Sturmian bounds for H₆⁵⁺ as a piece of the triangular lattice

Nuclei 1–6, each of charge 1, are fixed in the xy plane at (0,2), (1,1), (2,0), (4,0), (5,1) and (7,1), with x in units of 0.5 and y in units of 0.5√3. An electron in ℝ³, at distances r₁, …, r₆ from them, has H = −½Δ − 1/r₁ − … − 1/r₆ in atomic units. We enclose its ground energy E.

Bounds are rounded outwards (lower ones down, upper ones up), and the ratios Mv/v up for E's lower bound and down for its upper one. Gaps and percentages of −E come from the printed bounds.

The point group is Cs, and no two sites are equivalent. The table gives the distances Rᵢⱼ, the potential of the other charges Zⱼ, and ⟨H⟩ (rounded up) in each nucleus's own 1s orbital. Distances, overlaps and matrices are shown rounded, but used unrounded.
site | to 1 | to 2 | to 3 | to 4 | to 5 | to 6 | Σ Zⱼ/Rᵢⱼ | 1s energy
1 | 0 | 1 | 2 | 2.65 | 2.65 | 3.61 | 2.53 | −2.72
2 | 1 | 0 | 1 | 1.73 | 2 | 3 | 3.41 | −3.28
3 | 2 | 1 | 0 | 1 | 1.73 | 2.65 | 3.46 | −3.33
4 | 2.65 | 1.73 | 1 | 0 | 1 | 1.73 | 3.53 | −3.38
5 | 2.65 | 2 | 1.73 | 1 | 0 | 1 | 3.46 | −3.33
6 | 3.61 | 3 | 2.65 | 1.73 | 1 | 0 | 2.57 | −2.73
Site 4 gives E ≤ −3.38, and merging all 6 units of charge gives E ≥ −18.

In the inner product of −½Δ + k²/2, k/rᵢ = Σₙ Pᵢₙ/n, where Pᵢₙ projects on the n² Sturmians of shell n about site i (hydrogen orbitals, all with exponent k). So H ≥ −k²/2 exactly when K = Σ ZᵢPᵢₙ/n is at most k (Birman–Schwinger). Past shell N, replacing 1/n by 1/(N+1) raises K and gives a lower bound on E, while replacing it by 0 gives an upper bound. As Σₙ Pᵢₙ = 1, either leaves a finite matrix.

For N = 1, K ≤ 3 + ½Σ ZᵢPᵢ₁, and that sum's nonzero eigenvalues are those of Mᵢⱼ = S(Rᵢⱼ)Zⱼ, with the overlap S(R) = (1+kR)e^(−kR). For a positive v, the top one lies between the least and greatest (Mv)ᵢ/vᵢ (Collatz–Wielandt). At k = 3.7, S(1) = 0.116, S(1.73) = 0.012, S(2) = 0.0051, S(2.65) = 0.00060 and the rest are under 0.0005. Here are M and a v:
M | 1 | 2 | 3 | 4 | 5 | 6 | v | Mv/v
1 | 1 | 0.116 | 0.005 | 0.001 | 0.001 | <0.001 | 1 | 1.123
2 | 0.116 | 1 | 0.116 | 0.012 | 0.005 | <0.001 | 1 | 1.250
3 | 0.005 | 0.116 | 1 | 0.116 | 0.012 | 0.001 | 1 | 1.251
4 | 0.001 | 0.012 | 0.116 | 1 | 0.116 | 0.012 | 1 | 1.258
5 | 0.001 | 0.005 | 0.012 | 0.116 | 1 | 0.116 | 1 | 1.251
6 | <0.001 | <0.001 | 0.001 | 0.012 | 0.116 | 1 | 1 | 1.130
So K ≤ 3 + 1.258/2 ≤ 3.7, and E ≥ −6.845.
For the upper bound, K ≥ Σ ZᵢPᵢ₁. At k = 1.95, S(1) = 0.420, S(1.73) = 0.149, S(2) = 0.099, S(2.65) = 0.035, S(3) = 0.020 and S(3.61) = 0.0071. Here are M and a v:
M | 1 | 2 | 3 | 4 | 5 | 6 | v | Mv/v
1 | 1 | 0.420 | 0.099 | 0.035 | 0.035 | 0.007 | 3 | 2.034
2 | 0.420 | 1 | 0.420 | 0.149 | 0.099 | 0.020 | 5 | 2.045
3 | 0.099 | 0.420 | 1 | 0.420 | 0.149 | 0.035 | 6 | 1.961
4 | 0.035 | 0.149 | 0.420 | 1 | 0.420 | 0.149 | 6 | 1.986
5 | 0.035 | 0.099 | 0.149 | 0.420 | 1 | 0.420 | 5 | 2.055
6 | 0.007 | 0.020 | 0.035 | 0.149 | 0.420 | 1 | 3 | 2.109
So K reaches 1.961 ≥ 1.95, and E ≤ −1.90125.

More shells, with k tuned, give these bounds in interval arithmetic. Only functions invariant under Cs are needed, as the ground state is positive.
N | functions | tail 6/(N+1) | lower | upper | gap/(−E) | time
1 | 6 | 3 | −6.56 | −1.97 | 113% | 40 ms
2 | 24 | 2 | −4.66 | −2.89 | 43% | 50 ms
3 | 60 | 3/2 | −4.25 | −3.52 | 18% | 50 ms
4 | 120 | 6/5 | −4.14 | −3.85 | 7.1% | 60 ms
6 | 336 | 6/7 | −4.093 | −4.040 | 1.3% | 0.1 s
8 | 720 | 2/3 | −4.085 | −4.066 | 0.47% | 0.4 s
11 | 1716 | 1/2 | −4.0812 | −4.0745 | 0.16% | 2.9 s
From N = 6 to 11 the gap falls like N^−3.4. The upper bound passes site 4's −3.38 by N = 3. An uncertified Ritz calculation in 294 Gaussians gives −4.0787.

A cut only misprices the weight beyond it. Here, uncertified, are the N = 11 trial state's weights ⟨Pᵢₙ⟩ in percent, the Gaussians' ⟨1/rᵢ⟩ = −∂E/∂Zᵢ, and the same derivative of the N = 2 lower bound.
site | n=1 | 2 | 3 | 4 | 5 | 6 | n>6 | ⟨1/rᵢ⟩ | at N=2
1 | 2.7 | 10.3 | 22.7 | 28.1 | 20.3 | 8.2 | 7.7 | 0.526 | 0.863
2 | 20.2 | 28.7 | 28.1 | 14.7 | 4.7 | 1.6 | 2.0 | 0.897 | 1.18
3 | 32.7 | 38.0 | 19.6 | 6.2 | 1.9 | 0.6 | 1.0 | 1.11 | 1.39
4 | 37.4 | 38.3 | 16.7 | 4.7 | 1.5 | 0.5 | 0.9 | 1.17 | 1.45
5 | 24.5 | 31.7 | 26.4 | 11.4 | 3.3 | 1.0 | 1.7 | 0.970 | 1.26
6 | 3.7 | 12.9 | 25.4 | 26.7 | 16.9 | 7.3 | 7.1 | 0.562 | 0.911
So ⟨−½Δ⟩ ≈ −4.079 + 0.526 + 0.897 + 1.11 + 1.17 + 0.970 + 0.562 ≈ 1.2. Cutting only some sites from 8 shells to 2 drops the lower bound from −4.085 to −4.260 for {1} (4.3% of −E), −4.246 for {6} (4.0%), −4.144 for {2} (1.4%), −4.130 for {5} (1.1%), −4.110 for {3} (0.61%) and −4.105 for {4} (0.49%).

Taking one nucleus away, with the others fixed, releases its repulsion less the rise in E:
removed | N | new E | repulsion lost | net energy released
1 | 10 | [−3.6059, −3.5999] | [2.5332, 2.5333] | [2.051, 2.065]
2 | 10 | [−3.3718, −3.3635] | [3.4106, 3.4107] | [2.692, 2.708]
3 | 10 | [−3.2016, −3.1928] | [3.4553, 3.4554] | [2.566, 2.583]
4 | 10 | [−3.1561, −3.1468] | [3.5326, 3.5327] | [2.598, 2.615]
5 | 10 | [−3.3195, −3.3105] | [3.4553, 3.4554] | [2.684, 2.701]
6 | 10 | [−3.5876, −3.5815] | [2.5659, 2.5660] | [2.066, 2.080]
These bounds don't decide whether losing 2 or 5 releases most.